Ground-state bootstrap of two coupled Kerr oscillators with one-photon driving

Bosonic modes a and b have, with no cut-off on the number of quanta,
  H = a†²a² − 3a†a − 0.25(a† + a) + b†²b² − 3b†b − 0.25(b† + b) − 0.25(a†²b + b†a²).
Bound its lowest eigenvalue E₀ on both sides.

Bounds, including derived ones, are rounded outwards (lower ones down, upper ones up). Widths, growth factors and percentages come from the printed numbers.

Means are taken in a ground state, averaged over complex conjugation, so they are real. The equations of motion are
  [a, H] = 2a†a² − 0.5a†b − 3a − 0.25
  [b, H] = 2b†b² − 0.25a² − 3b − 0.25
Stationarity, ⟨[O, H]⟩ = 0, gives
  O = a: 2⟨a†a²⟩ − 0.5⟨b†a⟩ − 3⟨a⟩ − 0.25 = 0
  O = b: 2⟨b†b²⟩ − 0.25⟨a²⟩ − 3⟨b⟩ − 0.25 = 0
  O = a²: 4⟨a†a³⟩ − ⟨a†ab⟩ − 4⟨a²⟩ − 0.5⟨a⟩ − 0.5⟨b⟩ = 0
  O = a†b: −2⟨a†b†a²⟩ + 2⟨b†²ab⟩ − 0.25⟨a†a²⟩ + 0.5⟨b†ab⟩ − 0.25⟨a⟩ + 0.25⟨b⟩ = 0
  O = ab: 2⟨a†a²b⟩ + 2⟨b†ab²⟩ − 0.25⟨a³⟩ − 0.5⟨b†²a⟩ − 6⟨ab⟩ − 0.25⟨a⟩ − 0.25⟨b⟩ = 0
No operator lowers the ground energy, so ⟨O†[H, O]⟩ ≥ 0:
  O = a: −2⟨a†²a²⟩ + 0.5⟨b†a²⟩ + 3⟨a†a⟩ + 0.25⟨a⟩ ≥ 0
  O = a†: 2⟨a†²a²⟩ − 0.5⟨b†a²⟩ + ⟨a†a⟩ − 0.25⟨a⟩ − 3 ≥ 0
  O = b: −2⟨b†²b²⟩ + 0.25⟨b†a²⟩ + 3⟨b†b⟩ + 0.25⟨b⟩ ≥ 0
  O = b†: 2⟨b†²b²⟩ − 0.25⟨b†a²⟩ + ⟨b†b⟩ − 0.25⟨b⟩ − 3 ≥ 0
  O = a†a: ⟨b†a²⟩ + 0.25⟨a⟩ ≥ 0
  O = a†b: 2⟨a†²b†a²b⟩ − 2⟨a†b†²ab²⟩ + 0.25⟨a†b†a³⟩ − 0.5⟨b†²a²b⟩ + 4⟨a†b†ab⟩ − 2⟨b†²b²⟩ + 0.25⟨b†a²⟩ + 0.25⟨a†ab⟩ − 0.25⟨b†ab⟩ + 0.25⟨b⟩ ≥ 0

For a short certificate, H equals −9.85 + v†Gv, where the positive pivots of G's Gaussian elimination show that it is a sum of squares:
  v = (a², b†b, a†a, b, a, b†, a†, 1), G = [0.1942, 0, 0, −0.25, −0.02615, 0, 0, 0.0494; 0, 1, 0, 0.1394, −0.02177, −0.1394, 0.02177, −2.205; 0, 0, 0.8058, −0.0185, 0.21665, 0.0185, −0.1905, −1.965; −0.25, 0.1394, −0.0185, 0.37337, 0.01229, 0, 0.00105, −0.3532; −0.02615, −0.02177, 0.21665, 0.01229, 0.07361, −0.00105, −0.0494, −0.4793; 0, −0.1394, 0.0185, 0, −0.00105, 0.03663, −0.01229, 0.2426; 0, 0.02177, −0.1905, 0.00105, −0.0494, −0.01229, 0.05059, 0.4198; 0.0494, −2.205, −1.965, −0.3532, −0.4793, 0.2426, 0.4198, 9.76278], pivots ≈ 0.19, 1.0, 0.81, 0.032, 0.0057, 0.0042, 0.0036, 0.065
So E₀ ≥ −9.85. With squares only, the optimum has ⟨(a†a + b†b − 4)(a†a + b†b − 5)⟩ = −0.057, which no whole number of quanta allows. Imposing the sign of such products, near the mean numbers that diagonalization gives for the Kerr modes and their total, closes 1.1% of its distance from the best upper bound found below.

By themselves, squares O†O with O above degree 2 add nothing, since their leading terms can't cancel. They count in the rows that impose both ⟨O†O⟩ ≥ 0 and ⟨O†[H, O]⟩ ≥ 0, which do not use the products. The table has the least and greatest ⟨H⟩ that the constraints allow, for all O up to a degree, from exactly checked semidefinite duals. The width between them is relative to 2.22, the best upper bound's gain over the best coherent state, whose energy is about −6.886.

constraints | free moments | lower | upper | width | seconds
squares only | 37 | −9.4672 | none | — | 0.05
squares and such products | 37 | −9.4632 | none | — | 0.1
both, degree 2 | 55 | −9.45 | −3.35 | 2.7 | 0.2
both, degree 3 | 126 | −9.121 | −7.01 | 0.95 | 2
both, degree 4 | 236 | −9.10875512 | −8.31 | 0.36 | 29

A trial state with 30 oscillator states a mode gives E₀ ≤ −9.10875503. With constraints left out at degree 3, each bound's distance from the opposite end of the best interval, [−9.10875512, −9.10875503], grows by the factor in brackets:

restriction | lower | upper
O above degree 2 only annihilates | −9.43 (×26) | −3.46 (×2.7)
O above degree 2 has at most one creation operator | −9.189 (×6.6) | −3.62 (×2.6)
no O above degree 2 mixes modes | −9.37 (×21) | −6.50 (×1.2)
⟨O†[H, O]⟩ ≥ 0 only to degree 2, stationarity kept | −9.143 (×2.8) | −3.64 (×2.6)
⟨O†O⟩ only to degree 2 | −9.44 (×27) | −6.71 (×1.1)

With ⟨H⟩ at most the trial state's energy, the constraints bound other means, beside uncertified values.

mean of | certified at degree 3 | an optimum with squares only
a†a | [2.197, 2.283] | 2.35
b†b | [2.114, 2.200] | 2.18
a†²a² | [3.23, 3.57] | 3.37
a† + a | [2.27, 2.61] | 1.27
a†² + a² | [2.12, 2.43] | 1.07
a†b + b†a | [2.96, 3.50] | 1.49
a†b† + ab | [1.94, 2.29] | 1.14
a†b†ab | [4.52, 4.80] | 5.05

The best coherent state, rounded to a = 1.4 and b = 1.3, gives E₀ ≤ −6.876. On the Fock states |1, 2⟩, |1, 3⟩, |2, 2⟩, |2, 3⟩, |3, 2⟩,
  H = [−7, −0.25√3, −0.25√2, 0, 0; −0.25√3, −6, 0, −0.25√2, −0.75√2; −0.25√2, 0, −8, −0.25√3, −0.25√3; 0, −0.25√2, −0.25√3, −7, 0; 0, −0.75√2, −0.25√3, 0, −7],
and the vector (0.33, 0.33, 1, 0.37, 0.52) gives E₀ ≤ −8.50. The ratio ⟨a†²a²⟩/⟨a†a⟩² is in [0.61, 0.74], so the number distribution is narrower than Poisson's.